Boundary terms in a cluster bound for the Hubbard model on the square lattice at n = 2/5

Spin-½ electrons move on an infinite two-dimensional lattice. The bond vectors, in the lattice basis, are (1,0), (0,1). Each site has four bonds.

  H = −Σ_bonds t T_ij + Σ_sites U d_i,

with T_ij = Σ_σ (c†_iσ c_jσ + h.c.), n_i = n_i↑ + n_i↓ and d_i = n_i↑ n_i↓. Here t = 1 and U = 16. There are n = 2/5 electrons per site, and e is the ground-state energy per site.

Take the cluster 00 01 02 11, with sites numbered 1 to 4 in that order. Sites are named by position, so 10 is the site at (1,0). Which equalities between the means of equivalent operators raise its lower bound on e most, starting from equal weights?

Bounds are rounded outwards (lower ones down, upper ones up). Gaps and percentages come from the printed numbers.

Averaging a ground state over the lattice's symmetries keeps its energy and gives equivalent terms equal means. So if a cluster operator h has the same total coefficient, for each type of term, as one cell of H − μ Σ n_i, then e − 0.4μ = ⟨h⟩, which is at least the lowest level λ of h over all sectors of particle number and Sᶻ. Each bound has its own best μ, and a cluster's means refer to a mixture of the lowest states of h with the right density. The cluster has the bonds 12 23 24. Equal weights give
  h = −(2/3)(T_12 + T_23 + T_24) + 4(d_1 + d_2 + d_3 + d_4) − μ[0.25(n_1 + n_2 + n_3 + n_4)],
and e ≥ −1.4714 at μ ≈ −2.11. The largest sector has 36 states. Some of the means that should agree are (uncertified)
  d_1 0.003, d_2 0.029, d_4 0.003;
  n_1 0.333, n_2 0.602, n_4 0.333.

Upper bounds come from trial states. Uncorrelated sites, filled at random so as to minimize just the on-site terms, have energy 0. A Hartree–Fock state (local spins up to 0.20, a net spin of 0.20 per site) gives e ≤ −0.7914. Separate strips holding 7/8 of the bonds, in matrix-product states of bond dimension 120, give e ≤ −0.8754. A gap is the distance from a lower bound to −0.8754, relative to the energy 0.8754 gained over the uncorrelated sites.

If operators F and G are equivalent in the lattice, a multiple of F − G may be added to h, and the best one forces ⟨F⟩ = ⟨G⟩. Below, operators are averaged over the permutations generated by (1 3). We write X_ij = Σ_σ (c†_iσ c_jσ + h.c.) n_i,−σ. For the three types of operator whose means disagree most, among simple ones on up to three orbitals, imposing just the most violated relation gives
  n_2 − n_1, with mean 0.269: e ≥ −1.3997;
  X_24 − X_12, with mean 0.108: e ≥ −1.4440;
  d_2 − d_1, with mean 0.026: e ≥ −1.4243.
Each step below makes such trials and keeps the best, reoptimizing all coefficients. An arrow is a translation, and ~ another symmetry.
step | F | G | their sites | ⟨F⟩, ⟨G⟩ before | both after | lower bound | its rise as a share of the starting gap
1 | n_2 | n_1 | 01 → 00 | 0.602, 0.333 | 0.443 | −1.3997 | 12%
2 | X_21 | X_42 | 01 00 ~ 11 01 | 0.116, 0.028 | 0.077 | −1.3745 | 4.2%
3 | X_41 | X_14 | 11 00 ~ 00 11 | 0.077, 0.046 | 0.064 | −1.3670 | 1.3%
4 | T_12 | T_24 | 00 01 ~ 01 11 | 0.761, 0.665 | 0.723 | −1.3583 | 1.5%
5 | n_1 | n_4 | 00 → 11 | 0.401, 0.396 | 0.400 | −1.3583 | 0%

Steps 2 and 3 bring in operators that h did not contain. Rounded to three decimals, the final certificate, at μ = −2.24, adds to h
  0.601(n_2 − n_1) + 0.776(X_21 − X_42) + 0.563(X_41 − X_14) + 0.165(T_12 − T_24) + 0.021(n_1 − n_4).
With 0, 1, 2, … electrons the lowest levels are about 0.00, −0.462, −0.462, −0.05, 0.73, 4.79, 9.01, 13.97, 20.48. The proved minimum gives e ≥ −0.4623 − 2.24 × 0.4 = −1.3583.

Optimizing the weights of H's terms imposes 5 relations and gives −1.3580. Whole families, with S_i the spin at i, P_ij = c†_i↑ c†_i↓ c_j↓ c_j↑ + h.c., Y_ij = Σ_σ (c†_iσ c_jσ + h.c.)(n_i,−σ − n_j,−σ)², S_ij = ½ c†_i σ c_j + h.c. (σ being the Pauli matrices) and R_kij = c†_k↑ c†_k↓ (c_i↓ c_j↑ + c_j↓ c_i↑) + h.c., add next to nothing to that. The trials were of n_i n_j, S_i·S_j, P_ij, X_ij, Y_ij, n_i d_j, d_i d_j, n_k T_ij, S_k·S_ij, R_kij, d_k T_ij, n_k S_i·S_j and d_k S_i·S_j, alone and in combination.

The gap 0.4826 of the best bound splits among the terms of H by the difference of their uncertified means:
term | coefficient per site | mean in the bound | in the best trial state | part of the gap
d_i | 16 | 0.00545 | 0.00282 | −0.0421
T_ij | −2 | 0.72254 | 0.46033 | 0.5244
These approximate parts add up to 0.4823.

Result: −1.3580 ≤ e ≤ −0.8754, a gap of 55%. The lower bound comes from optimizing the weights of H's terms, by a separate certificate that is not shown. The best mean-field energy found, −0.7914, is too high by 0.0840 to 0.5666.